Four electrons in a box with two barriers, in one dimension

Four electrons (ħ = m = 1) move in the continuum between hard walls at x = ±3, in the potential v(x) = 4χ[−1.5, −0.5] + 2χ[0.75, 1.25], where χ is 1 on its interval and 0 elsewhere. They have the softened Coulomb repulsion w(r) = 1/√(r² + 0.25). E is the lowest singlet, and E′ the lowest triplet.

Bounds, including those on w, one-electron levels and Onsager's cost, are rounded outwards (lower ones down, upper ones up). Tabulated gaps and the percentage recovered come from the printed numbers.

The lowest one-electron levels are:
orbital | free wavenumber | energy to first order in v | certified at least
1 | (1/6)π | 0.137 + 1.234 | 0.726
2 | (1/3)π | 0.548 + 1.189 | 1.305
3 | (1/2)π | 1.234 + 0.259 | 1.440
4 | (2/3)π | 2.193 + 1.040 | 3.345
Dropping w gives E ≥ 2 × 0.726 + 2 × 1.305 = 4.062, and w ≥ w(6) ≥ 0.166 for each of six pairs raises that to 5.058.

Onsager: w is positive definite, so the four electrons with countercharges 1.2, 0.9, 0.8 and 0.8 at −2.25, 0, 1.25 and 2.25 have energy ≥ 0, self-terms included. In place of their repulsion, v gains 1.2w(|x + 2.25|) + 0.9w(|x|) + 0.8w(|x − 1.25|) + 0.8w(|x − 2.25|), at a cost of ½(4 + 1.2² + 0.9² + 0.8² + 0.8²)w(0) + 0.64w(1) + 0.72w(1.25) + 1.8w(2.25) + 0.96w(3.5) + 0.96w(4.5) ≤ 9.902. The new levels give E ≥ 2 × 3.792 + 2 × 4.197 − 9.902 = 6.076, recovering 52% of w's effect (about 3.86).

A preliminary trial state gives E ≤ 7.93. Bazley's inequality w ≥ P[P(w + c)⁻¹P]⁻¹P − c holds for any projection P and shift c > 0. If P keeps the orbital products with energy under the cutoff 7.93 + 6c, all others stay at or above 7.93, and a finite matrix gives the bound. Projected singly, the pairs in the orbitals (1,1,2,2), even or odd under exchange, would trade means for harmonic means:
pair | number | ⟨w⟩ | 1/⟨1/(w + 0.15)⟩ − 0.15
(1,1) even | 1 | 1.125 | 0.914
(1,2) odd | 3 | 0.826 − 0.282 ≈ 0.544 | 0.469
(1,2) even | 1 | 0.826 + 0.282 ≈ 1.108 | 0.755
(2,2) even | 1 | 0.815 | 0.552
First order is about 4.062 + 1.125 + 3 × 0.544 + 1.108 + 0.815 ≈ 8.742. The cutoff 8.83 keeps 25 singlets and gives 7.842. The best trial state's main configurations in the first eight orbitals have these uncertified weights.
orbitals | energy | in that matrix's lowest state | in the best trial state
(1,1,2,2) | 2 × 0.726 + 2 × 1.305 = 4.062 | 0.5420 | 0.5386
(1,1,2,3) | 2 × 0.726 + 1.305 + 1.440 = 4.197 | 0.3502 | 0.3405
(1,1,3,3) | 2 × 0.726 + 2 × 1.440 = 4.332 | 0.0655 | 0.0761
(1,2,2,3) | 0.726 + 2 × 1.305 + 1.440 = 4.776 | 0.0211 | 0.0170
(2,2,3,3) | 2 × 1.305 + 2 × 1.440 = 5.490 | 0.0062 | 0.0070
(1,2,3,4) | 0.726 + 1.305 + 1.440 + 3.345 = 6.816 | 0.0053 | 0.0067
(1,2,2,4) | 0.726 + 2 × 1.305 + 3.345 = 6.681 | 0.0035 | 0.0039
all others | – | 0.0062 | 0.0102

Rayleigh–Ritz gives upper bounds, and gaps are relative to w's effect, 3.86.
c | cutoff | states | lower | upper | gap | time
0.15 | 8.83 | 25 | 7.842 | 7.942 | 2.6% | 60 ms
0.7 | 12.13 | 69 | 7.902 | 7.928 | 0.67% | 80 ms
1.5 | 16.93 | 170 | 7.9172 | 7.9241 | 0.18% | 0.10 s
3 | 25.93 | 518 | 7.9216 | 7.9232 | 0.041% | 0.29 s
5 | 37.93 | 1297 | 7.92239 | 7.92298 | 0.015% | 1.4 s
So 7.92239 ≤ E ≤ 7.92298. Even without w, the enclosures of the orbital energies would leave a gap of 0.00041. The trial state has ⟨Σw⟩ ≈ 3.70 and largest natural occupations 1.976, 1.614, 0.399, 0.009.

The same method encloses the other states.
state | bound without w | main orbitals and weight | lower | upper | minus E
lowest triplet | 4.197 | (1,1,2,3), 96% | 7.9709 | 7.9724 | [0.04792, 0.05001]
lowest quintet | 6.816 | (1,2,3,4), 99% | 10.14089 | 10.14145 | [2.21791, 2.21906]
The ratio of the quintet's excitation energy to the triplet's lies in [44.3, 46.4].

Other repulsions give:
w | E | E′ − E
0.1/√(r² + 0.25) | [4.49575, 4.49623] | [0.08799, 0.08891]
0.25/√(r² + 0.25) | [5.08957, 5.09018] | [0.06914, 0.07030]
0.5/√(r² + 0.25) | [6.04899, 6.04989] | [0.05783, 0.05955]
1.5/√(r² + 0.25) | [9.7513, 9.7531] | [0.0402, 0.0466]